¹⁹²Pb in the i13/2–p3/2–f5/2–p1/2 shell model with a surface delta force, spin 2

¹⁹²Pb is modelled as ten neutrons outside an inert ¹⁸²Pb core, in the finite basis of the orbits 0i13/2, 2p3/2, 1f5/2 and 2p1/2 at ε = 0, 0.7, 1 and 1.6 MeV. They interact only through the surface delta force −4πA δ(Ω₁₂), with all radial integrals set to 1 and A = 0.15 MeV. Bound E, the lowest of the 9,147 levels with spin I = 2 and either parity.

Bounds are rounded outwards (lower ones down, upper ones up). Gaps come from the printed numbers, and each set of other percentages is rounded to sum to 100%, counting any unlisted rest.

Some diagonal elements of the interaction V, in MeV:
i13/2–i13/2, J = 0, 2, 4, 6, 8, 10, 12: −1.05, −0.26, −0.14, −0.09, −0.06, −0.04, −0.02
i13/2–p3/2, J = 5…8: −0.26, 0, −0.09, 0
i13/2–f5/2, J = 4…9: 0, −0.04, 0, −0.09, 0, −0.23
p3/2–p3/2, J = 0, 2: −0.30, −0.06
p3/2–f5/2, J = 1…4: 0, −0.05, 0, −0.17
f5/2–f5/2, J = 0, 2, 4: −0.45, −0.10, −0.04
Between J = 0 pairs in i13/2, p3/2, f5/2, p1/2, V ≈ [−1.05, −0.56, −0.69, −0.40; −0.56, −0.30, −0.37, −0.21; −0.69, −0.37, −0.45, −0.26; −0.40, −0.21, −0.26, −0.15].

Average over all determinants of (i13/2)¹⁰. Pair counts times means of the unrounded V are 45·(−0.08077) for i13/2–i13/2. With Σε = 0, this centroid, taken without regard to spin, is −3.63.

H is the sum over 45 pairs of V + (ε₁ + ε₂)/9, whose lowest eigenvalues are at least −1.855 (J = 0⁺), −0.632 (J = 2⁺), −0.263 (J = 4⁺) and −0.227 (J = 5⁻). So E ≥ 45·(−1.855) ≥ −83.48. By Yang's bound one pair state holds at most 10·18/(2·26) = 45/13 pairs, so filling the multiplets gives E ≥ (45/13)·(−1.855) + (225/13)·(−0.632) + (315/13)·(−0.263) ≥ −23.74.

Minimizing ⟨H⟩ over two-body density matrices that obey necessary conditions gives a lower bound. Coupled to good angular momentum, the matrix has 67 entries, with ⟨I²⟩ = 6 (which fixes the spin only on average). D, Q and G require ⟨O†O⟩ ≥ 0 for O = aa, a†a† and a†a, and T1 and T2 require ⟨O†O + OO†⟩ ≥ 0 for a†a†a† and a†a†a, in blocks labelled by the rank and parity of O. Where a row's optimum clearly violates a block not yet imposed, one is named.
conditions | blocks, largest size | E ≥ | gap | violated eigenvalue | time
D | 15, 6 | −51.55 | 2345% | G(1⁺): −3.7 | 30 ms
DQ | 30, 6 | −51.55 | 2345% | G(1⁺): −3.7 | 60 ms
DG | 35, 9 | −6.99 | 71% | T2(11/2⁺): −0.066 | 0.1 s
DQG | 50, 9 | −6.99 | 71% | T2(11/2⁺): −0.066 | 90 ms
+T1 | 80, 16 | −6.99 | 71% | T2(11/2⁺): −0.059 | 0.2 s
+T2 | 115, 50 | −6.86 | 65% | – | 1 s
From above, diagonalization in the better parity sector (127,372 states, 15 s) gives −5.59. So −6.86 ≤ E ≤ −5.59 MeV, with the lower bound from the +T2 row, whose own certificate isn't printed. Gaps to that upper bound are shares of 1.96 MeV, the trial state's gain below the centroid.

In the trial state, the DQG certificate's squares make up its gap of 1.40 MeV (G 90%, D 10%). Of its 20 G blocks, these matter most. Listed, from unrounded values, are the lowest eigenvalue at the DQ optimum, the MeV lost if the block is dropped, its squares' value in the trial state, and the main transitions in its leading square.
block | eigenvalue | loss | value | transitions
(1⁺) | −3.74 | 0.89 | 0.02 | 31% f5/2→f5/2, 18% f5/2→p3/2, 14% p1/2→p1/2
(3⁺) | −3.74 | 0.27 | 0.09 | 32% p1/2→f5/2, 21% f5/2→f5/2, 17% i13/2→i13/2
(9⁺) | −0.94 | 0.27 | 0.26 | 100% i13/2→i13/2
(4⁻) | −1.66 | 0.048 | 0.06 | 86% f5/2→i13/2, 14% i13/2→f5/2
(6⁻) | −1.91 | 0.028 | 0.11 | 39% p1/2→i13/2, 31% p3/2→i13/2, 17% f5/2→i13/2
(5⁺) | −2.83 | 0.022 | 0.20 | 93% i13/2→i13/2, 7% f5/2→f5/2
(7⁻) | −1.91 | 0.021 | 0.05 | 47% f5/2→i13/2, 39% p1/2→i13/2, 7% i13/2→f5/2
(5⁻) | −1.91 | 0.021 | 0.07 | 43% p3/2→i13/2, 40% f5/2→i13/2, 12% i13/2→p3/2

The orbits' occupations (uncertified), and the number of pairs in the fullest J = 0 state:
optimum | i13/2 | p3/2 | f5/2 | p1/2 | pairs
DQ | 5.20 | 1.87 | 2.13 | 0.80 | 30.61
DQG | 8.40 | 0.73 | 0.74 | 0.13 | 2.84
+T1 | 8.40 | 0.73 | 0.74 | 0.13 | 2.84
+T2 | 8.38 | 0.76 | 0.74 | 0.12 | 2.84
diagonalization | 8.54 | 0.70 | 0.64 | 0.12 | 1.79

With ⟨H⟩ ≤ −5.59 added, the last rung proves that the lowest state has, on average, 5.63 to 9.98 nucleons in i13/2, 0.00 to 2.90 in p3/2, 0.00 to 2.86 in f5/2 and 0.00 to 1.21 in p1/2.